Replacing the long-range repulsion in 2,7-naphthoquinodimethane by a short-range lower bound

The molecule is C₁₂H₁₀, with the SMILES [CH2]c1ccc2ccc([CH2])cc2c1. Its 12 carbons, numbered in that order, have one π orbital each, and the 13 bonds are 1–2–…–9, 10–11–12, 2–12, 5–11 and 8–10. The Hamiltonian is H = −t Σ hᵢⱼ + U Σ nᵢ↑nᵢ↓ + Σ Vᵢⱼ(nᵢ − 1)(nⱼ − 1), where hᵢⱼ = Σσ (c†ᵢσ cⱼσ + h.c.) hops along a bond. Here t = 2.4 eV and U = 8 eV. The geometry is idealized as flat, with bonds of 1.4 Å, regular rings and radial bonds from the rings. The last sum has each pair of atoms once. At r Å apart, Vᵢⱼ is the screened form U/(2√(1 + 0.6117r²)) rounded to 0.01 eV, which at the shortest distances gives 2.70 eV at 1.40 Å, 1.87 eV at 2.42 Å and 1.66 eV at 2.80 Å.

E₀ is the lowest energy of this finite Pariser–Parr–Pople model with 12 π electrons. How much of the repulsion can a short-range model keep, while staying below it as an operator?

Bounds are rounded outwards (lower ones down, upper ones up), and the uniform repulsion W is rounded down. Errors come from the printed numbers.

Up to one-body terms the repulsion is ½Σᵢⱼ Vᵢⱼnᵢnⱼ, with Vᵢᵢ = U. Some of its rows are:
atom 1: 8.00, 2.70, 1.87, 1.31, 1.16, 0.89, 0.78, 0.82, 0.69, 1.02, 1.31, 1.87
atom 2: 2.70, 8.00, 2.70, 1.87, 1.66, 1.16, 0.98, 1.02, 0.82, 1.31, 1.87, 2.70
atom 3: 1.87, 2.70, 8.00, 2.70, 1.87, 1.31, 1.02, 0.98, 0.78, 1.16, 1.66, 1.87
atom 4: 1.31, 1.87, 2.70, 8.00, 2.70, 1.87, 1.31, 1.16, 0.89, 1.31, 1.87, 1.66
atom 5: 1.16, 1.66, 1.87, 2.70, 8.00, 2.70, 1.87, 1.66, 1.16, 1.87, 2.70, 1.87
atom 10: 1.02, 1.31, 1.16, 1.31, 1.87, 1.66, 1.87, 2.70, 1.87, 8.00, 2.70, 1.87

Put xᵢ = nᵢ − 1, so that Σxᵢ = 0; all eigenvalues below are on such neutral vectors. If V − W is positive semidefinite on them, dropping ½x·(V − W)x can only lower the energy. This is Onsager's argument, and it leaves the repulsion W and a one-body potential. The simpler model's ground state, tried in the full H, also gives an upper bound. A uniform on-site W can be as large as V's least eigenvalue, 4.579 eV, whose charge pattern is (0.05, −0.26, 0.21, −0.27, 0.49, −0.27, 0.21, −0.26, 0.05, 0.27, −0.49, 0.27). With W = 4.57 eV, the dropped term's mean in H's numerical ground state is spread over V's eigenvectors as follows.

eigenvalue v | ⟨x²⟩ along it | ½(v − 4.57)⟨x²⟩
4.579 | 0.6239 | 0.003
4.723 | 0.5499 | 0.042
4.926 | 0.4687 | 0.083
4.976 | 0.4937 | 0.100
5.124 | 0.4525 | 0.125
5.723 | 0.3042 | 0.175
5.740 | 0.2817 | 0.165
6.659 | 0.1733 | 0.181
7.483 | 0.1883 | 0.274
8.369 | 0.1480 | 0.281
11.284 | 0.0712 | 0.239

A small semidefinite program then chooses, for each of three ranges, a W that is positive semidefinite on neutral vectors and makes that mean nearly least, and V − W ⪰ 0 is checked exactly after rounding. The table has one entry of each symmetry class where some W isn't 0.

atom or pair | V | W on-site | W up to one bond | W up to two bonds
1 | 8.00 | 6.02 | 5.80 | 6.93
2 | 8.00 | 4.13 | 5.20 | 6.04
3 | 8.00 | 4.91 | 5.81 | 6.27
4 | 8.00 | 4.82 | 5.60 | 5.90
5 | 8.00 | 4.31 | 4.96 | 5.91
10 | 8.00 | 5.25 | 5.58 | 6.23
11 | 8.00 | 4.09 | 5.47 | 5.93
1–2 | 2.70 | 0 | 0.38 | 1.31
2–3 | 2.70 | 0 | 0.38 | 0.97
2–12 | 2.70 | 0 | 0.42 | 0.91
3–4 | 2.70 | 0 | 0.70 | 0.84
4–5 | 2.70 | 0 | 0.23 | 0.79
5–11 | 2.70 | 0 | 0.37 | 0.68
10–11 | 2.70 | 0 | 0.52 | 0.90
1–3 | 1.87 | 0 | 0 | 0.67
1–12 | 1.87 | 0 | 0 | 0.57
2–4 | 1.87 | 0 | 0 | 0.03
2–11 | 1.87 | 0 | 0 | 0.12
3–5 | 1.87 | 0 | 0 | 0.21
3–12 | 1.87 | 0 | 0 | 0.30
4–6 | 1.87 | 0 | 0 | 0.28
4–11 | 1.87 | 0 | 0 | 0.03
5–10 | 1.87 | 0 | 0 | 0.19
10–12 | 1.87 | 0 | 0 | 0.36

Each interacting model's energy is certified by Barta's inequality in Lieb's cone of spin-reflection-positive states, in about 6.6 s. The best determinant found, with Sᶻ = 1, gives −21.813 eV, which is 1.730 eV above the last row's upper bound. Errors are measured from that bound, as shares of this correlation energy.

W | largest eigenvalue of V − W | dropped term's mean in H's state | Σ⟨nᵢ↑nᵢ↓⟩ in the simpler model | E₀ ≥ | E₀ ≤ | lower bound's error
none (Hartree) | 11.28 | 10.251 | degenerate | −36.408 | – | 744%
uniform on-site | 6.71 | 1.668 | 2.04 | −25.341 | −23.401 | 104%
on-site | 6.40 | 1.315 | 1.99 | −24.955 | −23.437 | 82%
up to one bond | 4.95 | 0.658 | 1.94 | −24.233 | −23.510 | 40%
up to two bonds | 2.66 | 0.252 | 1.90 | −23.802 | −23.537 | 15%
all of V | 0.00 | 0.000 | 1.88 | −23.544 | −23.543 | –

Cutting V off in the fluctuations x, while keeping the one-body potential, isn't safe. Taking U alone or U and the bonds' Vᵢⱼ as W leaves least eigenvalues of −3.42 and −4.24 eV in V − W, and gives energies of about −19.317 and −23.329 eV, both above E₀.